Borromean windows of AABC and its parts, in Morse wells

Particles move in the three-dimensional continuum at zero total momentum, with H = Σkᵢpᵢ² + gΣxᵢⱼ v(rᵢⱼ), p = −i∇ and v(r) = 2 exp(−2r) − exp(−r). Here k = ħ²/2m is 1/10 for A, 1 for B and 1/2 for C, and x is 0.18 for AA, 1 for AB, 0.46 for AC and 0.68 for BC. Like particles are bosons. For AAB, AAC, ABC and AABC, numbered as written, bound the critical g above which H has negative spectrum. Which can be bound while none of their parts is?

Bounds are rounded outwards (lower ones down, upper ones up), which can only narrow a proved window. The table's ratios come from the printed bounds, and are also rounded outwards.

Counting nodes at zero energy shows that p² + gv first binds at g₀ ∈ [2.3818, 2.3819]. So a pair binds at g₀(kᵢ + kⱼ)/x, which is in [2.646, 2.647] for AA, [2.619, 2.621] for AB, [3.106, 3.107] for AC and [5.253, 5.255] for BC.
If the kinetic energy T is at least Σaᵢⱼpᵢⱼ², with each pᵢⱼ conjugate to rᵢⱼ, then H ≥ 0 for g ≤ g₀ min(a/x). The naive shares (kᵢ + kⱼ)/(number of bodies − 1) drop each pair's overall motion, and Hall and Post's (kᵢ + kⱼ)(mᵢ + mⱼ)/Σm do not. Better still, take a simplex with squared edges Dᵢⱼ, put (Dⱼₗ − Dᵢₗ)/2Dᵢⱼ of each spectator's pₗ into pᵢⱼ, match T whenever pᵢ = −pⱼ and the rest vanish, and tune D until a is nearly proportional to x. Shares and their equations are exact rationals, used unrounded, and decimals of a/x are rounded down. In the other direction, a trial state has negative energy above g = ⟨T⟩/⟨−Σxv⟩.

AAB. For AA and AB, the naive a/x = (5/9, 11/20) gives 1.309, and Hall and Post's (1.058, 0.5761) gives 1.372. Edges D₁₂ = 11 and D₁₃ = 23 give p₁₂ = (p₁ − p₂)/2 and p₁₃ = (p₁ − p₃)/2 + (6/23)p₂. Matching needs
a₁₂ + 0.1144 a₁₃ ≈ 0.2
(1/4) a₁₂ + 1.5789 a₁₃ ≈ 1.1
so T ≈ 0.1225 p₁₂² + 0.6773 (p₁₃² + p₂₃²). Now a/x ≥ (0.6807, 0.6772), and nothing binds up to 1.612.

AAC. For AA and AC, the naive a/x = (5/9, 15/23) gives 1.323, and Hall and Post's (1.010, 0.7114) gives 1.694. Edges D₁₂ = 12 and D₁₃ = 22 give p₁₂ = (p₁ − p₂)/2 and p₁₃ = (p₁ − p₃)/2 + (5/22)p₂. Matching needs
a₁₂ + 0.1488 a₁₃ ≈ 0.2
(1/4) a₁₂ + 1.5289 a₁₃ ≈ 0.6
so T ≈ 0.1452 p₁₂² + 0.3687 (p₁₃² + p₂₃²). Now a/x ≥ (0.8064, 0.8015), and nothing binds up to 1.909.

ABC. For AB, AC and BC, the naive a/x = (11/20, 15/23, 1.102) gives 1.309, and Hall and Post's (0.9307, 1.204, 0.5090) gives only 1.212. Edges D₁₂ = 37, D₁₃ = 35 and D₂₃ = 58 give p₁₂ = (p₁ − p₂)/2 + (23/74)p₃, p₁₃ = (p₁ − p₃)/2 + (3/10)p₂ and p₂₃ = (p₂ − p₃)/2 − (1/58)p₁. Matching needs
a₁₂ + (1/25) a₁₃ + 0.2675 a₂₃ ≈ 1.1
0.0358 a₁₂ + a₁₃ + 0.2331 a₂₃ ≈ 0.6
0.6574 a₁₂ + (16/25) a₁₃ + a₂₃ ≈ 1.5
so T ≈ 0.9148 p₁₂² + 0.4206 p₁₃² + 0.6295 p₂₃². Now a/x ≥ (0.9147, 0.9142, 0.9256), and nothing binds up to 2.177.

AABC. For AA, AB, AC and BC, the naive a/x = (10/27, 11/30, 10/23, 25/34) gives 0.873, and Hall and Post's (0.9661, 0.5260, 0.6805, 0.2877) gives only 0.685. Edges D₁₂ = 42, D₁₃ = 92, D₁₄ = 92 and D₃₄ = 145 give p₁₂ = (p₁ − p₂)/2, p₁₃ = (p₁ − p₃)/2 + (25/92)p₂ + (53/184)p₄, p₁₄ = (p₁ − p₄)/2 + (25/92)p₂ + (53/184)p₃ and p₃₄ = (p₃ − p₄)/2. Matching needs
a₁₂ + 0.1042 a₁₃ + 0.1042 a₁₄ ≈ 0.2
(1/4) a₁₂ + 1.5956 a₁₃ + 0.0452 a₁₄ + (1/4) a₃₄ ≈ 1.1
(1/4) a₁₂ + 0.0452 a₁₃ + 1.5956 a₁₄ + (1/4) a₃₄ ≈ 0.6
1.2420 a₁₃ + 1.2420 a₁₄ + a₃₄ ≈ 1.5
so T ≈ 0.1085 p₁₂² + 0.6005 (p₁₃² + p₂₃²) + 0.2780 (p₁₄² + p₂₄²) + 0.4090 p₃₄². Now a/x ≥ (0.6025, 0.6004, 0.6042, 0.6014), and nothing binds up to 1.430.

Sums of correlated Gaussians (their number and time in brackets) give upper bounds. The last column is the critical g relative to the g at which one of the cluster's pairs first binds, so it is at most 1.
cluster | critical g ≥ | ≤, small basis | ≤, large basis | ratio
AAB | 1.612 | 1.939 (8, 0.2 s) | 1.928 (32, 1.7 s) | [0.615, 0.737]
AAC | 1.909 | 2.302 (8, 0.2 s) | 2.283 (32, 1.4 s) | [0.721, 0.863]
ABC | 2.177 | 2.604 (8, 0.1 s) | 2.559 (32, 0.8 s) | [0.830, 0.978]
AABC | 1.430 | 1.815 (10, 0.4 s) | 1.796 (48, 9.2 s) | [0.545, 0.686]
AAB is bound with no bound part for 1.928 < g ≤ 2.619. AAC is bound with no bound part for 2.283 < g ≤ 2.646. ABC is bound with no bound part for 2.559 < g ≤ 2.619. AABC has negative spectrum before any pair does, but AAB is only excluded up to 1.612, so which of them binds first is undecided.